A moment hierarchy for spins 1 on a wheel of 12 with spokes to alternate sites

All 13 sites have spin s = 1. H = Σ J Sᵢ·Sⱼ over 18 bonds:
J = 1 on the path 1–2–…–12, 1–12, 1–13, 3–13, 5–13, 7–13, 9–13, 11–13
It has 1,594,323 states and 12 site symmetries. Enclose its ground-state energy E₀.

Bounds are rounded outwards (lower ones down, upper ones up). Gaps and percentages come from the printed bounds.

Luttinger–Tisza. As a matrix, J + diag(μ) ⪰ 0 for μ = 3 on {1,3,5,7,9,11}, 2 on {2,4,6,8,10,12} and 6 on {13}. Then H + ½Σ μSᵢ² is a sum of squares, and E₀ ≥ −½Σ μ s(s+1) = −½(6×3×2 + 6×2×2 + 6×2) ≥ −36.000. With s² instead, unentangled states have ⟨H⟩ ≥ −18.000.

Or split H into solvable pieces and their symmetry images, and add up the minima. S(A) sums the spins on the sites A:
  S₁·S(2,12,13) ≥ −1×(3 + 1) = −4 [6 images]
So E₀ ≥ −6×4 = −24. Luttinger–Tisza's optimum would make S₁·S(2,12,13) ≈ −6.0, below its minimum.

Singlets on 1–13, 2–3, 4–5, 6–7, 8–9, 10–11 give E₀ ≤ −6×2 = −12.

Matrix-product states of spin 1 keeping 10, 30, 100 and 300 multiplets (2 s) certify E₀ ≤ −22.611, −22.672, −22.673 and −22.673. From below, minimize ⟨H⟩ over moments that obey ⟨O†O⟩ ≥ 0 for O in a growing span of operators, and two commutator conditions that any ground state meets. Quadratics are Sᵢ·Sⱼ, Sᵢ×Sⱼ and the symmetric traceless tensors SᵢᵃSⱼᵇ (also with i = j). Gaps are relative to the best trial energy, −22.673:
  the identity and the 13 spins, which is Luttinger–Tisza with the best μ (11 moments, <0.1 s): E₀ ≥ −36.000, gap 59%
  + quadratics on the 18 bonds (80 moments, <0.1 s): E₀ ≥ −23.433, gap 3.4%
  + quadratics on 45 pairs within distance 2 (225 moments, 0.2 s): E₀ ≥ −22.934, gap 1.2%
  + quadratics on all 78 pairs (308 moments, 0.4 s): E₀ ≥ −22.856, gap 0.81%
  + ⟨[H, Sᵢ·Sⱼ×Sₖ]⟩ = 0 (308 moments, 0.3 s): E₀ ≥ −22.844, gap 0.75%
  + ⟨[O†, [H, O]]⟩ ≥ 0 (308 moments, 0.9 s): E₀ ≥ −22.806, gap 0.59%
  + Sᵢ(Sⱼ·Sₖ) and Sᵢ·Sⱼ×Sₖ on connected sites (1022 moments, 2 s): E₀ ≥ −22.703, gap 0.13%
So −1.7464 ≤ E₀/13 ≤ −1.7440. Entanglement gains at least −18 + 22.673 = 4.673, and the enclosure's width, 0.03, is 0.64% of that.

The quadratics gain 13.144 in reaching −22.856. That bound falls to −23.716 (7% of the gain lost) without Sᵢ·Sⱼ, falls to −27.405 (35% of the gain lost) without Sᵢ×Sⱼ and barely changes without the tensors.

Uncertified mean ⟨Sᵢ·Sⱼ⟩ in the last relaxation (trial state in brackets), for 63 of the 78 pairs:
  distance 1: −1.352 (−1.349) on 12 pairs like 1–2, −1.080 (−1.080) on 6 pairs like 1–13
  distance 2: 0.890 (0.891) on 6 pairs like 1–3, 0.766 (0.770) on 6 pairs like 1–5, 0.746 (0.752) on 3 pairs like 1–7, 0.890 (0.891) on 6 pairs like 2–4, 0.908 (0.910) on 6 pairs like 2–13
  distance 3: −0.825 (−0.830) on 12 pairs like 1–4
  distance 4: 0.763 (0.770) on 6 pairs like 2–6
The pieces' gap of 5.9% arises as the trial state's unrounded correlations give S₁·S(2,12,13) ≈ −3.78 against −4.

With ⟨H⟩ at most the trial energy, quadratics and commutators certify that in any ground state ⟨Sᵢ·Sⱼ⟩, averaged over the 6 pairs like 1–13, is in [−1.103, −1.042], below the unentangled limit −1. Likewise 1.5 ≤ S(S+1) ≤ 2.9, so the total spin is 1. As no loop is frustrated, Lieb–Mattis agrees.